Handy–Bessis bounds for the well 0.5 exp(x) + 0.1 exp(−3x)

A particle on the whole line has H = ½p² + V, with V = 0.5 exp(x) + 0.1 exp(−3x) and ħ = m = 1. Bound the lowest level, E₀.

Bounds are rounded outwards (lower ones down, upper ones up). Widths and widening factors come from the printed numbers.

In z = eˣ the potential is 0.5z + 0.1z⁻³, and a prime is d/dx = z d/dz. The lowest state has no node, so μₜ = ∫zᵗψ dx are the moments of a positive measure. For a test function h, (H − E)h = R with
  R = −0.5h″ + (0.5z + 0.1z⁻³ − E)h.
At E = E₀, ∫Rψ dx = 0. Taking h = zᵗ for any integer t gives
  0.5μₜ₊₁ − [0.5t² + E]μₜ + 0.1μₜ₋₃ = 0
With μ₀ = 1, in terms of E, μ₁, μ₋₁ and μ₂,
  μ₋₃ = 10E − 5μ₁
  μ₋₄ = −5 + 5μ₋₁ + 10Eμ₋₁
  μ₋₂ = 5μ₁ + 10Eμ₁ − 5μ₂
  μ₋₅ = 100μ₁ + 250Eμ₁ + 100E²μ₁ − 5μ₋₁ − 100μ₂ − 50Eμ₂

Their Hankel matrix must be positive, also when weighted by z. Where that fails, some h has R > 0, which the integral above forbids at E₀. At E = 0.9,
  h = z⁴ + 2000z² − 23000z + 130000 − 50000z⁻¹ + 6000z⁻²
  h″ = 16z⁴ + 8000z² − 23000z − 50000z⁻¹ + 24000z⁻²
  R = 0.5z⁵ − 8.9z⁴ + 1000z³ − 17300z² + 97200.1z − 142000 + 73200z⁻¹ − 19700z⁻² + 13000z⁻³ − 5000z⁻⁴ + 600z⁻⁵
R is positive for z > 0, with minimum 430 at z ≈ 0.891. As h > 0 too, the local energy E + R/h exceeds E, and E₀ > 0.9 (Barta).
At E = 2.2,
  h = z⁵ − 100z⁴ + 4000z³ − 70000z² + 600000z − 1930000 + 950000z⁻¹ − 160000z⁻² + 10000z⁻³
  h″ = 25z⁵ − 1600z⁴ + 36000z³ − 280000z² + 600000z + 950000z⁻¹ − 640000z⁻² + 90000z⁻³
  R = 0.5z⁶ − 64.7z⁵ + 3020z⁴ − 61800z³ + 594000.1z² − 2585010z + 4721400 − 2652000z⁻¹ + 737000z⁻² − 260000z⁻³ + 95000z⁻⁴ − 16000z⁻⁵ + 1000z⁻⁶
R is positive for z > 0, with minimum 13000 at z ≈ 3.74. Here h changes sign at z ≈ 0.302 and 5.51. Kept only where h < 0, so that hR < 0, the test function is a trial state of energy below E, so E₀ < 2.2.
The table has the best bounds found as more moments are used, each with an exactly checked h. Diagonalization guides the search for E. The interval's width is relative to the first excitation energy, E₁ − E₀ ≈ 1.48.

moments | matrix size | E₀ | width | seconds
z⁻² to z² | 3 | ≥ 0.08 | — | 0.03
z⁻³ to z³ | 4 | ≥ 0.66 | — | 0.03
z⁻⁴ to z⁴ | 5 | ≥ 0.66 | — | 0.04
z⁻⁵ to z⁵ | 6 | [1.03, 20.51] | 13 | 0.08
z⁻⁶ to z⁶ | 7 | [1.03, 1.97] | 0.64 | 0.06
z⁻⁷ to z⁷ | 8 | [1.12, 1.89] | 0.52 | 0.08
z⁻⁸ to z⁸ | 9 | [1.15, 1.65] | 0.34 | 0.07
z⁻¹⁰ to z¹⁰ | 11 | [1.24, 1.44] | 0.14 | 0.1
z⁻¹² to z¹² | 13 | [1.283, 1.357] | 0.050 | 0.2
z⁻¹⁴ to z¹⁴ | 15 | [1.300, 1.331] | 0.021 | 0.2
z⁻¹⁶ to z¹⁶ | 17 | [1.307, 1.321] | 0.0095 | 0.4

With moments from z⁻¹² to z¹²: leaving out the matrix weighted by z widens the interval to [1.270, 1.39], by a factor of 1.6.